Two electrons in a box with a barrier, in one dimension

Two electrons (ħ = m = 1) move in the continuum between hard walls at x = ±3, in the potential v(x) = 2χ[−0.25, 0.25], where χ is 1 on its interval and 0 elsewhere. They have the softened Coulomb repulsion w(r) = 2/√(r² + 0.25). E is the lowest singlet, and E′ the lowest triplet.

Bounds, including those on w, one-electron levels and Onsager's cost, are rounded outwards (lower ones down, upper ones up). Tabulated gaps come from the printed numbers.

The lowest one-electron levels are:
orbital | free wavenumber | energy to first order in v | certified at least
1 | (1/6)π | 0.137 + 0.331 | 0.353
2 | (1/3)π | 0.548 + 0.008 | 0.555
3 | (1/2)π | 1.234 + 0.317 | 1.547
4 | (2/3)π | 2.193 + 0.029 | 2.219
Dropping w gives E ≥ 2 × 0.353 = 0.706, and w ≥ w(6) ≥ 0.332 raises that to 1.038.

Onsager: w is positive definite, so the two electrons with countercharges 0.7 and 0.7 at −1.5 and 1.5 have energy ≥ 0, self-terms included. In place of their repulsion, v gains 0.7w(|x + 1.5|) + 0.7w(|x − 1.5|), at a cost of ½(2 + 0.7² + 0.7²)w(0) + 0.49w(3) ≤ 6.283. The new levels give E ≥ 2 × 2.728 − 6.283 = −0.827, worse than dropping w.

A preliminary trial state gives E ≤ 1.67. Bazley's inequality w ≥ P[P(w + c)⁻¹P]⁻¹P − c holds for any projection P and shift c > 0. If P keeps the orbital products with energy under the cutoff 1.67 + c, all others stay at or above 1.67, and a finite matrix gives the bound. For the orbitals (1,1) alone, ⟨w⟩ ≈ 1.757 would become 1/0.6354 − 0.3 ≈ 1.274 at c = 0.3. The cutoff 1.97 keeps (1,1), (1,2), (1,3) and (2,2), where 1/(w + 0.3) ≈ [[0.635, 0, 0.123, −0.268], [0, 0.409, 0, 0], [0.123, 0, 0.611, −0.198], [−0.268, 0, −0.198, 0.702]]. From unrounded entries and orbital energies, H becomes [[2.298, 0, −0.162, 0.677], [0, 3.052, 0, 0], [−0.162, 0, 3.416, 0.451], [0.677, 0, 0.451, 2.622]], which gives 1.667. The final trial state's main configurations in the first eight orbitals have these uncertified weights.
orbitals | energy | in that matrix's lowest state | in the final trial state
(1,1) | 2 × 0.353 = 0.706 | 0.5454 | 0.5467
(2,2) | 2 × 0.555 = 1.110 | 0.4009 | 0.4010
(1,3) | 0.353 + 1.547 = 1.900 | 0.0537 | 0.0507
(2,4) | 0.555 + 2.219 = 2.774 | left out | 0.0015
all others | – | under 0.0005 | 0.0001

Rayleigh–Ritz gives upper bounds, and gaps are relative to w's effect, 0.963.
c | cutoff | states | lower | upper | gap | time
0.3 | 1.97 | 4 | 1.6670 | 1.6739 | 0.72% | 20 ms
3 | 4.67 | 12 | 1.66910 | 1.66923 | 0.013% | 20 ms
10 | 11.67 | 30 | 1.669139 | 1.669165 | 0.0027% | 20 ms
30 | 31.67 | 88 | 1.669140 | 1.669162 | 0.0023% | 30 ms
At the fixed cutoff 11.67, c = 0.5 gives 1.669119, c = 5 gives 1.669135, c = 10 gives 1.669139 and c = 11 gives only the omitted states' 11.67 − 11 = 0.67. Altogether 1.669140 ≤ E ≤ 1.669162. Even without w, the enclosures of the orbital energies would leave a gap of 5.9×10⁻⁵.

The same method encloses the other state.
state | bound without w | main orbitals and weight | lower | upper | minus E
lowest triplet | 0.908 | (1,2), 96% | 1.676959 | 1.676978 | [0.007797, 0.007838]

Other repulsions give:
w | E | E′ − E
0.2/√(r² + 0.25) | [0.86409, 0.86416] | [0.12722, 0.12733]
0.5/√(r² + 0.25) | [1.04465, 1.04471] | [0.06756, 0.06766]
1/√(r² + 0.25) | [1.27822, 1.27826] | [0.02879, 0.02887]
3/√(r² + 0.25) | [2.02476, 2.02479] | [0.00266, 0.00271]